A donor in a parabolic well and a perpendicular magnetic field

The confinement has ω_z = 0.1, and B = 1 lies along z. In effective atomic units and without spin, H = ½(p + A)² + 0.005z² − 1/r, with A = (−½y, ½x, 0). Enclose E, the lowest level with L_z = m = −2 and odd parity under z → −z, in the 3D continuum.

Bounds, including intermediate ones, are rounded outwards (lower ones down, upper ones up). Gaps and percentages come from the printed numbers.

In this sector H = H₀ − 1/r with H₀ = ½p² + 0.125ρ² + 0.005z² − 1, where ρ² = x² + y². Its transverse frequency is 0.5. Its spectrum in the sector starts at E₀ = 3·0.5 + 1.5·0.1 − 1 = 0.65.

Dropping the harmonic terms leaves the Coulomb level n = 4, so E ≥ −1/32 − 1. By the diamagnetic inequality in the half-space z > 0, 0.225(p + A)² − 1/r ≥ −0.125/0.45. The rest of H is at least 0.3862, so E ≥ 0.1084. The tangent 0.125ρ² ≥ 0.9886 − 1.955/ρ² turns |m| = 2 into 0.3 and n into 2.3, so dropping the well in z, E ≥ −0.1060. Giving 0.09p² to the attraction puts its level n = 4 at −0.03125/0.18. Then H₀ − 0.09p² starts at 1.65·√0.82 − 1 ≥ 0.4941. Together, E ≥ 0.3204. From above, the trial function r³ e^(−λr) with nℓ = 4f has ⟨H⟩ = 0.5λ² − 0.25λ − 1 + 1.9125/λ², and λ = 1.5 gives E ≤ 0.6.

To prove E ≥ ε, show that H − ε has no negative eigenvalue. For a share t of the kinetic energy, write H − ε = [t(p² + λ²)/2 − 1/r] + W. The bracket is diagonal in the Sturmians, which are Coulomb functions with the common exponent λ and ⟨1/r⟩ = 1. Its entries are tλn − 1, with n = radial nodes + ℓ + 1, so only the first few are negative. If W ≥ 0, then W ≥ WP(PWP)⁻¹PW for any projector P (Aronszajn), and with P on a few Sturmians that leaves a finite matrix. For one function φ, with w = ⟨s, Wφ⟩ on each Sturmian s, the determinant changes sign, so that one negative eigenvalue is lifted, if ⟨φ, Wφ⟩ + Σw²/(tλn − 1) < 0. Sturmians left out of a table have w = 0.

Take t = 0.153, λ = 1.5 and ε = 0.346. Then H₀ − 0.0765p² starts at 1.65·√0.847 − 1 ≥ 0.51853. That is at least ε + tλ²/2 = 0.518125, so W ≥ 0. For the single Sturmian φ with nℓ = 4f,
  Wφ = [5.082/r − 2.471 + 0.125ρ² + 0.005z²]φ.
The table has each operator's element between s and φ at λ = 1. By scaling, w is their sum with the weights −2.471/1.5 ≈ −1.64733, 0.125/1.5³ ≈ 0.0370370 and 0.005/1.5³ ≈ 0.00148148, plus 5.082 for s = φ.
s (nℓ) | overlap | ρ² | z² | w | tλn − 1 | w²/(tλn − 1)
4f | 4 | 60 | 30 | 0.7593 | −0.082 | −7.031
5f | −√2 | −45√2 | −45√2/2 | −0.07448 | 0.1475 | 0.03761
6f | 0 | 30 | 15 | 1.133 | 0.377 | 3.405
6h | 0 | −12√5 | 12√5 | −0.9541 | 0.377 | 2.415
7f | 0 | −√30 | −√30/2 | −0.2069 | 0.6065 | 0.07058
7h | 0 | 2√15 | −2√15 | 0.2754 | 0.6065 | 0.1251
The last column and ⟨φ, Wφ⟩ = 0.7593 add up to −0.22 < 0. That lifts the bracket's only negative entry, so E ≥ 0.346.

Now P takes all Sturmians with n ≤ N. The upper bound is Rayleigh–Ritz's in the same shells, with its own λ, and both are checked in interval arithmetic.
N | functions | λ | t | lower | upper | gap/binding | seconds, given λ
4 | 1 | 1.6 | 0.141 | 0.348 | 0.60 | 0.92 | 0.03
5 | 2 | 2 | 0.104 | 0.353 | 0.54 | 0.69 | 0.02
6 | 4 | 1.7 | 0.1233 | 0.366 | 0.432 | 0.24 | 0.03
8 | 9 | 1.7 | 0.1205 | 0.3729 | 0.392 | 0.070 | 0.03
10 | 16 | 2 | 0.0961 | 0.3763 | 0.3818 | 0.020 | 0.03
13 | 30 | 2 | 0.0958 | 0.37735 | 0.37829 | 0.0034 | 0.03
17 | 56 | 2 | 0.09575 | 0.3775135 | 0.377549 | 1.3e-4 | 0.05
23 | 110 | 2.5 | 0.06872 | 0.37751852 | 0.37751972 | 4.4e-6 | 0.2
31 | 210 | 2.5 | 0.068 | 0.3775195063 | 0.3775195094 | 1.1e-8 | 0.1
The binding energy obeys 0.2724804906 ≤ E₀ − E ≤ 0.2724804937, and relative gaps use its lower end. The earlier lower bounds fall short of the best upper one by 517% (free atom), 98.8% (diamagnetic inequality), 177% (tangent), 21% (shared kinetic energy) and 12% (one-function projection).

Keeping only the lowest angular momenta, at N = 17 and the same λ, with t searched afresh:
max ℓ | its weight in ψ at N = 31 (uncertified) | lower | upper
3 | 0.7285 | 0.358 | 0.52
5 | 0.2135 | 0.3730 | 0.415
7 | 0.0469 | 0.3765 | 0.388
9 | 0.0091 | 0.37729 | 0.3803
11 | 0.0017 | 0.377476 | 0.37816

The best Ritz function's moments (uncertified), with the first trial's in brackets, are ⟨1/r⟩ ≈ 0.294 (0.375), ⟨ρ²⟩ ≈ 5.73 (6.67) and ⟨z²⟩ ≈ 9.29 (3.33).

Other levels, bounded the same way:
sector | level | lower | upper | level − E ≥ | ≤
m = 0, even in z | 1 | −0.32751 | −0.32750 | −0.70503 | −0.70501
m = 0, odd in z | 1 | 0.27642 | 0.27643 | −0.10110 | −0.10108
m = −1, even in z | 1 | 0.05217 | 0.05220 | −0.32535 | −0.32531

The sector's lowest level of H + gρ² is concave in g, and its slope is the mean ⟨ρ²⟩. So the chords between lower bounds at ±g and E ≤ 0.3775195094 enclose that mean.
g | lower at g | lower at −g | mean ≥ | ≤
0.04 | 0.5913650187 | 0.1275175736 | 5.34 | 6.26
0.004 | 0.4002546668 | 0.3544339148 | 5.683 | 5.772
0.0004 | 0.3798085226 | 0.3752269868 | 5.7225 | 5.7314
The magnetic moment is −dE/dB = 1 − 0.25⟨ρ²⟩, so it lies between −0.4329 and −0.4306.